Exactly solvable pieces for the spin-1 Heisenberg model on the face-centred cubic lattice

Spins 1 sit on the infinite face-centred cubic lattice. Its 3D cell has one site (A), and A(1,0,0) is A shifted by (1,0,0) cells. Each cell's six bonds are equivalent, with J = 1: A–A(1,0,0), A–A(0,1,0), A–A(0,0,1), A–A(1,−1,0), A–A(1,0,1), A–A(0,1,1).
H = Σ J Sᵢ·Sⱼ counts each bond once, with ħ = 1. Bound the ground-state energy per site, e.

Decimal bounds are rounded outwards (lower ones down, upper ones up). Gaps and percentages come from the printed numbers.

Let c be the mean of ⟨S·S⟩ over the bonds. There are 6 bonds per site, so e = 6c. An operator inequality on a small piece, averaged over its symmetry copies, constrains c in any state. Minimizing e under such constraints gives a lower bound. A piece's sites are numbered as listed, and a sum of spins shares its letter with its quantum number.

Single bonds allow −2 ≤ c ≤ 1, so e ≥ −12, with the optimum c = −2.

Stars.
(a) On the twelve-arm star {A, A(1,0,0), A(−1,0,0), A(0,1,0), A(0,−1,0), A(0,0,1), A(0,0,−1), A(1,−1,0), A(−1,1,0), A(1,0,1), A(−1,0,−1), A(0,1,1), A(0,−1,−1)}, K = S₂+…+S₁₃ and T = S₁+K give S₁·K = (1/2)T(T+1) − (1/2)K(K+1) − 1, with minimum −13 at (K, T) = (12, 11) (next −12 at (11, 10), then −11 at (10, 9)). Its twelve bonds give 12c ≥ −13, which the last optimum's −24 violates.
By (a), e = (1/2)(12c) ≥ −13/2, now at c = −13/12.

Simplices.
(b) On the tetrahedron {A, A(1,0,0), A(0,1,0), A(0,0,−1)}, T = S₁+S₂+S₃+S₄ gives S₁·S₂ + S₁·S₃ + S₁·S₄ + S₂·S₃ + S₂·S₄ + S₃·S₄ = (1/2)T(T+1) − 4, with minimum −4 at T = 0 (next −3 at 1, then −1 at 2). Its six bonds give 6c ≥ −4, which the last optimum's −13/2 violates.
By (b), e = (6c) ≥ −4, now at c = −2/3.

Complete multipartite pieces.
(c) On the complete bipartite graph of 2 + 4 sites {A, A(1,0,0), A(0,1,0), A(0,0,−1), A(1,−1,0), A(1,0,1)}, K = S₁+S₂, L = S₃+S₄+S₅+S₆ and T = K+L give K·L = (1/2)T(T+1) − (1/2)L(L+1) − (1/2)K(K+1), with minimum −10 at (K, L, T) = (2, 4, 2) (next −8 at (2, 3, 1)). Its eight bonds give 8c ≥ −10, which the last optimum's −16/3 satisfies.
They gain nothing, as c = −2/3 still satisfies the one inequality kept for these pieces.

Pieces with weighted inner bonds.
(d) On the 6-site piece {A, A(1,0,0), A(0,1,0), A(0,0,−1), A(1,−1,0), A(1,0,1)}, K = S₁+S₂, L = S₃+S₄, M = S₅+S₆, N = L+M and T = K+N give 5K·N + 6S₅·S₆ + 6S₃·S₄ + 6S₁·S₂ = (5/2)T(T+1) − (5/2)N(N+1) + 3M(M+1) + 3L(L+1) + (1/2)K(K+1) − 36, with minimum −36 at (K, L, M, N, T) = (0, 0, 0, 0, 0) and (2, 1, 1, 2, 0) (next −34 at (1, 0, 1, 1, 0) and (2, 1, 2, 3, 1)), up to swapping like groups of sites. Its eleven bonds, counted with their weights, give 58c ≥ −36, which the last optimum's −116/3 violates.
By (d), e = (3/29)(58c) ≥ −108/29, now at c = −18/29.

Trial states give upper bounds.
Put A up, reversing with each step along the second or third axis. Then 4 of 6 bonds are antiparallel, so c = −1/3 and e ≤ −2.
On each antiparallel bond, with i up and j down, now apply exp(−2iθ SˣᵢSʸⱼ), and write s = sin θ, u = cos θ. These gates commute, and a partner of spin S shortens a site's mean spin by u^(2S). Summing 2S over a site's partners gives m = 16. With g = uᵐ⁻¹, a gated bond's ⟨S·S⟩ is multiplied by gᵢgⱼ + s(gᵢ + gⱼ), and any other's by u^(2S) for each partner that its ends don't share:
  c = (1/3)u¹⁶ − (2/3)u³⁰ − (4/3)su¹⁵
At s = 0.09, c ≈ −0.390665 and e ≤ −2.3439.

Each row keeps the pieces above it, except in the last column. Gaps run from the exact fractions above to the −2.3439 of the gated state, relative to its magnitude.
pieces added | inequalities kept for these pieces (the strongest for each left side) | e ≥ | gap | e ≥ from these and single bonds
single bonds | 2 | −12.0000 | 412% | −12.0000
stars | 1 | −6.5000 | 177% | −6.5000
simplices | 1 | −4.0000 | 71% | −4.0000
complete multipartite pieces | 1 | −4.0000 | 71% | −7.5000
pieces with weighted inner bonds | 2 | −3.7242 | 59% | −3.7242
The last column also rests on:
  for complete multipartite pieces, e = (3/4)(8c) ≥ −15/2
Of the inequalities kept in all rows together, one isn't printed above, as no bound in the table needs it.

So −3.7242 ≤ e ≤ −2.3439.